An electron in a disc with a harmonic potential: Temple and Lehmann bounds

In effective atomic units, H = −½∇² + 8r² acts in the 2D continuum region r < 1, with ψ = 0 at r = 1. States go as e^(imφ). Enclose E, the lowest level with m = 1. Levels are counted within that sector.

Bounds, including intermediate ones, are rounded outwards (lower ones down, upper ones up). Gaps and percentages come from the printed numbers.

If E < ρ ≤ E₂, the second level, then (H − E)(H − ρ) ≥ 0. That gives Temple's E ≥ ⟨H⟩ − variance/(ρ − ⟨H⟩) whenever ⟨H⟩ < ρ. Since 8r² ≥ 0, and the second level without it is at least 24.6, E₂ ≥ 24.60. Rounding down, take ρ = 24.

Put r = x and write the radial function as r f(x). On 0 < x < 1,
  Hf = [−x f″ − 3f′ + 16x³ f]/(2x).
The measure is x³ dx, and f needs f(1) = 0. The first three basis functions are
  f₁ = 1 − x²,  Hf₁ = 4 + 8x² − 8x⁴
  f₂ = x² − x⁴,  Hf₂ = −4 + 12x² + 8x⁴ − 8x⁶
  f₃ = x⁴ − x⁶,  Hf₃ = −12x² + 24x⁴ + 8x⁶ − 8x⁸
i, j | ⟨fᵢ, fⱼ⟩ | ⟨fᵢ, Hfⱼ⟩ | ⟨Hfᵢ, Hfⱼ⟩
1, 1 | 1/24 | 7/15 | 36/5
1, 2 | 1/60 | 7/30 | 216/35
2, 2 | 1/120 | 6/35 | 818/105
1, 3 | 1/120 | 29/210 | 116/21
2, 3 | 1/210 | 13/105 | 74/9
3, 3 | 1/336 | 32/315 | 3034/315

Alone, f₁ has ⟨H⟩ = 56/5 ≈ 11.20 and variance 47.36. Subtracting 47.36/12.8 ≈ 3.70 gives E ≥ 7.50.
The 2×2 secular equation 7ε² − 328ε + 2576 = 0 has roots 9.9788 and 36.879 (rounded up), so E ≤ 9.9788. Lehmann's vector, which maximizes the Temple bound, is near
  f = 5f₁ − 3f₂ = 5 − 8x² + 3x⁴,
  Hf = 32 + 4x² − 64x⁴ + 24x⁶,
with ⟨H⟩ = 2608/259 ≈ 10.069 and variance 3.964. Subtracting 3.964/13.93 ≈ 0.285 gives E ≥ 9.784.
The 3×3 secular equation 21ε³ − 2744ε² + 79856ε − 541696 = 0 has roots 9.8901, 28.162 and 92.616 (rounded up), so E ≤ 9.8901. Lehmann's vector is near
  f = 21f₁ − 22f₂ + 8f₃ = 21 − 43x² + 30x⁴ − 8x⁶,
  Hf = 172 − 192x² − 152x⁴ + 240x⁶ − 64x⁸,
with ⟨H⟩ = 207880/20973 ≈ 9.91179 and variance 0.4753. Subtracting 0.4753/14.09 ≈ 0.03373 gives E ≥ 9.8780.

More polynomials close the gap, which is given relative to Δ = E₂ − E ≈ 17.4:
functions | Ritz upper | Temple with Ritz's vector | Lehmann lower | gap/Δ | seconds
1 | 11.3 | 7.5 | 7.5 | 0.22 | 0.003
2 | 9.98 | 9.26 | 9.80 | 0.010 | 0.003
3 | 9.891 | 9.834 | 9.879 | 6.9e-4 | 0.003
4 | 9.88716 | 9.88516 | 9.88665 | 2.9e-5 | 0.005
6 | 9.88710085 | 9.88710040 | 9.88710074 | 6.3e-9 | 0.007

The lower bound that each floor gives, with three functions (the last is min Hψ/ψ for a polynomial with one node):
floor | ρ | Lehmann
potential's minimum | 24.6 | 9.8804
local energy | 27.3 | 9.8868
At ρ = 24, raising the lower bound from 9.879 to 9.88710074 closes 68% of the 3-function gap.

Local-energy bounds on the lowest level at four values of m:
m | lower | upper
0 | 4.488 | 4.489
1 | 9.887 | 9.888
2 | 16.370 | 16.371
3 | 23.999 | 24.001
So E lies above the lowest level of m = 0, and below every level of m = 2 and 3.